Blume–Capel model on the fcc lattice, with J₁, J₂, h and D

The infinite fcc lattice consists of the integer points (x, y, z) with x + y + z even, with metric R² = x² + y² + z². Each site has a spin S = 0 or ±1, and H = Σ J SᵢSⱼ + Σ D Sᵢ² − Σ h Sᵢ, counting each pair once, with couplings labelled by symmetry class.

class | R² | example | pairs per site
1 | 2 | (0,0,0) to (1,1,0) | 6
2 | 4 | (0,0,0) to (2,0,0) | 3

Bound the ground-state energy per site, E₀, for (J₁, J₂, h, D) = (4, 1, 41, 10), (20, 13, 96, 76), (4, 1, 45, −1), (5, 3, 78, 18), (4, 1, 16, 5), (6, 2, 32, 19) and (10, 4, 37, 8).

With spatial averages M = ⟨S⟩, Q = ⟨S²⟩ and C = ⟨SᵢSⱼ⟩, the energy per site is E = 6J₁C₁ + 3J₂C₂ − hM + DQ. An inequality that holds in every state of a small cluster can be averaged over all the cluster's symmetry images. That makes it a linear constraint on these moments in any configuration, periodic or not. Below, a, b, c, … are the values on a cluster's sites, in order, and brackets give the classes of their pairs. Each step adds a constraint that the last optimum violates, and minimizes E again. The steps were picked from a wider search, with the final certificate known.

For (4, 1, 41, 10), E = −41M + 10Q + 24C₁ + 3C₂. Term by term, E ≥ −68 at the moments (M, Q, C₁, C₂) = (1, 0, −1, −1).
On the site a (0,0,0), the integer N = a has ⟨N⟩ = M and ⟨N²⟩ = Q, so N(N−1) ≥ 0 gives L₁ = −M + Q ≥ 0. It was −1 at the last optimum; now linear programming gives E ≥ −58 at (1, 1, −1, −1).
On (0,0,0), (1,1,0) [in class 1], (a+b−1)(a+b−2) ≥ 0 gives L₂ = 1 − 3M + Q + C₁ ≥ 0. It was −2; now E ≥ −92/3 at (1/3, 1, −1, −1).
On the sites of L₂, (a+b)(a+b−1) ≥ 0 gives L₃ = −M + Q + C₁ ≥ 0. It was −1/3; now E ≥ −51/2 at (1/2, 1, −1/2, −1).
On (0,0,0), (2,0,0) [in class 2], (a+b−1)(a+b−2) ≥ 0 gives L₄ = 1 − 3M + Q + C₂ ≥ 0. It was −1/2; now E ≥ −24 at (1/2, 1, −1/2, −1/2).
On the regular tetrahedron a (0,0,0), b (1,1,0), c (1,0,1), d (0,1,1) [all pairs in class 1], N = a+b+c+d has ⟨N⟩ = 4M and ⟨N²⟩ = 4Q + 12C₁, so (N−2)(N−3) ≥ 0 gives L₅ = 3 − 10M + 2Q + 6C₁ ≥ 0. It was −3; now E ≥ −225/16 at (3/16, 9/16, −3/8, −1).
On a (1,−1,0), b (0,0,0), c (2,0,0), d (1,1,0), e (1,0,1) [ab, ac, ae, bd, be, cd, ce, de in class 1; ad, bc in 2], N = a+b+c+d+e has ⟨N⟩ = 5M and ⟨N²⟩ = 5Q + 16C₁ + 4C₂, so (N−2)(N−3) ≥ 0 gives L₆ = 6 − 25M + 5Q + 16C₁ + 4C₂ ≥ 0. It was −47/8; now E ≥ −21/2 at (9/14, 9/14, 5/14, 2/7).
The certificate is E + 21/2 = (9/4)L₁ + 2L₅ + (3/4)L₆, in which no term is negative. From above, a search of periodic cells suggests S = +1 where 2x + z ≡ 0, 1 mod 4; otherwise S = 0 (4-site cell). Per cell SᵢSⱼ sums to 4 over 24 and 4 over 12 pairs, and the moments are (1/2, 1/2, 1/6, 1/3), so E₀ = −21/2.
Relative to the ordering energy (a uniformly random configuration’s energy minus this one’s), 20/3 + 21/2 = 103/6, the gap went 335%, 277%, 117%, 87%, 79%, 21%, 0, and dropping one constraint reopens it to 3.3% (L₁), 12% (L₅) or 21% (L₆). The simpler choice of S = 0 where x − z ≡ 0 mod 3; otherwise S = +1 (3-site cell) has moments (2/3, 2/3, 7/18, 4/9), so the certificate's nonzero term is L₆ = 2/3, and it lies (3/4)·(2/3) = 1/2 above the lower bound.

For (20, 13, 96, 76), E = −96M + 76Q + 120C₁ + 39C₂. With L₁ to L₆, E ≥ −74 at (−9/20, 11/20, −1, −1).
On (0,0,0), (2,0,0), (1,1,0) [ac, bc in 1; ab in 2], (a+b+c)(a+b+c−1) ≥ 0 gives L₇ = −3M + 3Q + 4C₁ + 2C₂ ≥ 0. It was −3; now E ≥ −43/2 at (−3/20, 17/20, −1, 1/2).
On (0,0,0), (1,1,0), (1,0,1) [all pairs in class 1], (a+b+c)(a+b+c−1) ≥ 0 gives L₈ = −M + Q + 2C₁ ≥ 0. It was −1; now E ≥ −6 at (3/10, 3/10, 0, 0).
On the regular octahedron a (1,0,−1), b (1,−1,0), c (0,0,0), d (2,0,0), e (1,1,0), f (1,0,1) [ab, ac, ad, ae, bc, bd, bf, ce, cf, de, df, ef in 1; af, be, cd in 2], N = a+b+c+d+e+f has ⟨N⟩ = 6M and ⟨N²⟩ = 6Q + 24C₁ + 6C₂, so (N−1)(N−2) ≥ 0 gives L₉ = 1 − 9M + 3Q + 12C₁ + 3C₂ ≥ 0. It was −4/5; now E ≥ −10/3 at (1/6, 1/6, 0, 0).
The certificate is E + 10/3 = (23/2)L₁ + (29/2)L₇ + 11L₈ + (10/3)L₉. Take S = +1 where 3x + 5y − z ≡ 0 mod 12; otherwise S = 0 (6-site cell). Per cell SᵢSⱼ sums to 0 over 36 and 0 over 18 pairs, which matches the optimum, so E₀ = −10/3.
Relative to the ordering energy, 152/3 + 10/3 = 54, the gap went 131%, 34%, 4.9%, 0, and dropping one constraint reopens it to 0.15% (L₁), 29% (L₇) or 4.9% (L₉). Dropping just L₈ costs nothing. For general couplings the multipliers are (3h + D − 12J₁ − 6J₂)/4 on L₁, (6J₂ − h + D)/4 on L₇, (6J₁ − 6J₂ − h + D)/2 on L₈ and (h − D)/6 on L₉. Varying h alone, the proof holds for 242/3 ≤ h ≤ 118.

For (4, 1, 45, −1), E = −45M − Q + 24C₁ + 3C₂. With L₁ to L₉, E ≥ −983/41 at (31/41, 1, 35/82, 11/41).
On the sites of L₂, −a − b + ab ≥ −1 in all 3² states, so L₁₀ = 1 − 2M + C₁ ≥ 0. It was −7/82; now E ≥ −433/19 at (13/19, 1, 7/19, 1/19).
On the sites of L₄, −a − b + ab ≥ −1 in all 3² states, so L₁₁ = 1 − 2M + C₂ ≥ 0. It was −6/19; now E ≥ −113/5 at (3/5, 1, 1/5, 1/5).
On the sites of L₉, N = a+b+c+d+e+f has ⟨N⟩ = 6M and ⟨N²⟩ = 6Q + 24C₁ + 6C₂, so (N−3)(N−4) ≥ 0 gives L₁₂ = 2 − 7M + Q + 4C₁ + C₂ ≥ 0. It was −1/5; now E ≥ −22 at (2/3, 1, 1/3, 1/3).
The certificate is E + 22 = 12L₁₀ + 3L₁₂ + 4(1 − Q). Take S = −1 where 3x + 5y − z ≡ 0 mod 12; otherwise S = +1 (6-site cell). Per cell SᵢSⱼ sums to 12 over 36 and 6 over 18 pairs, which matches the optimum, so E₀ = −22.
Relative to the ordering energy, −2/3 + 22 = 64/3, the gap went 9.3%, 3.7%, 2.8%, 0, and dropping one constraint reopens it to 5.6% (L₁₀) or 2.8% (L₁₂). For general couplings the multipliers are (4h − 30J₁ − 24J₂)/3 on L₁₀, (3J₂ + h − 12J₁)/3 on L₁₁, (12J₁ + 6J₂ − h)/3 on L₁₂ and (12J₁ + 6J₂ − h − 3D)/3 on (1 − Q). Varying h alone, the proof holds for 45 ≤ h ≤ 54. Above 54 the structure is beaten by S = +1 everywhere, with moments (1, 1, 1, 1).

For (5, 3, 78, 18), E = −78M + 18Q + 30C₁ + 9C₂. With L₁ to L₁₂, E ≥ −51/2 at (3/4, 3/4, 1/2, 1/2).
On the sites of L₉, N = a+b+c+d+e+f has ⟨N⟩ = 6M and ⟨N²⟩ = 6Q + 24C₁ + 6C₂, so (N−4)(N−5) ≥ 0 gives L₁₃ = 10 − 27M + 3Q + 12C₁ + 3C₂ ≥ 0. It was −1/2; now E ≥ −49/2 at (2/3, 2/3, 5/12, 1/3).
The certificate is E + 49/2 = (21/2)L₁ + (3/2)L₁₁ + (3/2)L₁₂ + 2L₁₃. Take S = 0 where 3x + 5y − z ≡ 0, 4 mod 12; otherwise S = +1 (6-site cell). Per cell SᵢSⱼ sums to 15 over 36 and 6 over 18 pairs, which matches the optimum, so E₀ = −49/2.
Relative to the ordering energy, 12 + 49/2 = 73/2, the gap went 2.7%, 0, and dropping one constraint reopens it to 2.1% (L₁), 0.46% (L₁₂) or 2.7% (L₁₃). Dropping just L₁₁ costs nothing. As C₂ = 1/3 + L₁₁ + L₁₂ − (1/3)L₁₃, any configuration within ε of E₀ has 1/3 − (1/6)ε ≤ C₂ ≤ 1/3 + (2/3)ε.

For (4, 1, 16, 5), E = −16M + 5Q + 24C₁ + 3C₂. With L₁ to L₁₃, E ≥ −37/7 at (2/7, 1, −5/14, 20/21).
On the sites of L₅, N = a+b+c+d has ⟨N⟩ = 4M and ⟨N²⟩ = 4Q + 12C₁, so N(N−1) ≥ 0 gives L₁₄ = −M + Q + 3C₁ ≥ 0. It was −5/14; now E ≥ −33/8 at (3/8, 1, −5/24, 5/8).
On the sites of L₅, N = a+b+c+d has ⟨N⟩ = 4M and ⟨N²⟩ = 4Q + 12C₁, so (N−1)(N−2) ≥ 0 gives L₁₅ = 1 − 6M + 2Q + 6C₁ ≥ 0. It was −1/2; now E ≥ −15/4 at (1/4, 1, −1/4, 5/12).
On the regular tetrahedron a (0,0,0), b (1,1,0), c (1,0,1), d (0,1,1), add these lines, whose means follow the arrows:
  −(a + b + c + d) → −4M
  ab + ac + ad + bc + bd + cd → 6C₁
Over 3⁴ states the least sum is −2, so L₁₆ = 1 − 2M + 3C₁ ≥ 0. It was −1/4; now E ≥ −13/4 at (1/4, 3/4, −1/6, 1/3).
The certificate is E + 13/4 = L₉ + (3/2)L₁₄ + (1/4)L₁₅ + 2L₁₆. Take S = −1 where 2x + z ≡ 0 mod 4; S = 0 for 3; otherwise S = +1 (4-site cell). Per cell SᵢSⱼ sums to −4 over 24 and 4 over 12 pairs, which matches the optimum, so E₀ = −13/4.
Relative to the ordering energy, 10/3 + 13/4 = 79/12, the gap went 31%, 13%, 7.6%, 0, and dropping one constraint reopens it to 34% (L₉), 11% (L₁₄), 1.9% (L₁₅) or 7.6% (L₁₆). As C₁ = −1/6 + (1/3)L₁₄ − (1/6)L₁₅ + (1/3)L₁₆, any configuration within ε of E₀ has −1/6 − (2/3)ε ≤ C₁ ≤ −1/6 + (2/9)ε.

For (6, 2, 32, 19), E = −32M + 19Q + 36C₁ + 6C₂. With L₁ to L₁₆, E ≥ −9/4 at (1/4, 1/4, 0, 1/6).
The certificate is E + 9/4 = 9L₁ + 2L₉ + (7/2)L₁₄ + (1/4)L₁₅. Take S = +1 where 2x + z ≡ 0 mod 4; otherwise S = 0 (4-site cell). Per cell SᵢSⱼ sums to 0 over 24 and 2 over 12 pairs, which matches the optimum, so E₀ = −9/4.
Relative to the ordering energy, 38/3 + 9/4 = 179/12, dropping one constraint reopens the gap to 2.0% (L₁), 6.7% (L₉) or 0.84% (L₁₅). Dropping just L₁₄ costs nothing. The simpler choice of S = +1 where x − z ≡ 0 mod 3; otherwise S = 0 (3-site cell) has moments (1/3, 1/3, 1/18, 1/9), so the certificate's nonzero term is L₁₄ = 1/6, and it lies (7/2)·(1/6) = 7/12 above the lower bound.

For (10, 4, 37, 8), E = −37M + 8Q + 60C₁ + 12C₂. With L₁ to L₁₆, E ≥ −69/5 at (−3/5, 1, −8/15, −1).
On the regular octahedron a (1,0,−1), b (1,−1,0), c (0,0,0), d (2,0,0), e (1,1,0), f (1,0,1), add:
  −(a + b + c + d + e + f) → −6M
  ab + ac + ad + ae + bc + bd + bf + ce + cf + de + df + ef → 12C₁
  af + be + cd → 3C₂
Over 3⁶ states the least sum is −3, so L₁₇ = 1 − 2M + 4C₁ + C₂ ≥ 0. It was −14/15; now E ≥ −61/6 at (1/6, 5/6, −2/9, 2/9).
The certificate is E + 61/6 = (13/6)L₉ + (3/2)L₁₄ + (5/2)L₁₆ + (11/2)L₁₇. Take S = 0 where 4x + 3y − 2z ≡ 0, 3 mod 12; S = −1 for 4, 7, 8, 11; otherwise S = +1 (12-site cell). Per cell SᵢSⱼ sums to −16 over 72 and 8 over 36 pairs, which matches the optimum, so E₀ = −61/6.
Relative to the ordering energy, 16/3 + 61/6 = 31/2, the gap went 23%, 0, and dropping one constraint reopens it to 14% (L₉), 3.2% (L₁₄), 2.7% (L₁₆) or 23% (L₁₇). As C₂ = 2/9 + (1/9)L₉ − (1/3)L₁₄ − L₁₆ + (2/3)L₁₇, any configuration within ε of E₀ has 2/9 − (2/5)ε ≤ C₂ ≤ 2/9 + (4/33)ε.

The searches whose results were kept took 0.3 s, with candidate clusters and inequalities already listed.